Envelope bounds from Coulomb and oscillator tangents

A particle in two dimensions has H = −∇² + V with V = 8r^(3/2) (ħ²/2m = 1). E(n, ℓ) is the level with n radial nodes and angular momentum ℓ. Enclose E(0, 2), E(0, 4) and E(1, 2).

Bounds are rounded outwards (lower ones down, upper ones up). Percentage gaps come from the rounded numbers as printed.

Here V′ = 12√r, and
  (r²V′)′ = 30r^(3/2) ≥ 0
  (V′/r)′ = −6/r^(3/2) ≤ 0
So V is convex in −1/r and concave in r². It lies above each tangent A − Z/r, with levels A − Z²/(2n + 2ℓ + 1)², and below each tangent B + ω²r², with levels B + ω(4n + 2ℓ + 2).

E(0, 2). The best Coulomb contact solves r³V′ = 25/2, near r = 1.01. At r = 1, Z = r²V′ = 12 and A = V + rV′ = 20, so E ≥ 20 − (12/5)² = 356/25 > 14.2. For the oscillator r³V′ = 18 near 1.12. At r = 169/144, ω² = V′/(2r) = 72/13 and B = V − rV′/2 = 2197/864, so E ≤ 2197/864 + 6√(72/13) < 16.7.

E(0, 4). The best Coulomb contact solves r³V′ = 81/2, near r = 1.42. At r = 36/25, Z = r²V′ = 93312/3125 and A = V + rV′ = 864/25, so E ≥ 864/25 − (10368/3125)² > 23.5. For the oscillator r³V′ = 50 near 1.50. At r = 25/16, ω² = V′/(2r) = 24/5 and B = V − rV′/2 = 125/32, so E ≤ 125/32 + 10√(24/5) = 125/32 + 4√30 < 25.9.

E(1, 2). The best Coulomb contact solves r³V′ = 49/2, near r = 1.23. At r = 81/64, Z = r²V′ = 177147/8192 and A = V + rV′ = 3645/128, so E ≥ 3645/128 − (177147/57344)² > 18.9. For the oscillator r³V′ = 50 near 1.50. At r = 25/16, ω² = V′/(2r) = 24/5 and B = V − rV′/2 = 125/32, so E ≤ 125/32 + 10√(24/5) = 125/32 + 4√30 < 25.9.

The bounds, and their gap as a share of the state's kinetic energy, are
level | lower | upper | numerical (uncertified) | kinetic energy (uncertified) | gap
E(0, 2) | 14.2 | 16.7 | 16.36 | 7.01 | 36%
E(0, 4) | 23.5 | 25.9 | 25.53 | 10.9 | 22%
E(1, 2) | 18.9 | 25.9 | 25.08 | 10.7 | 65%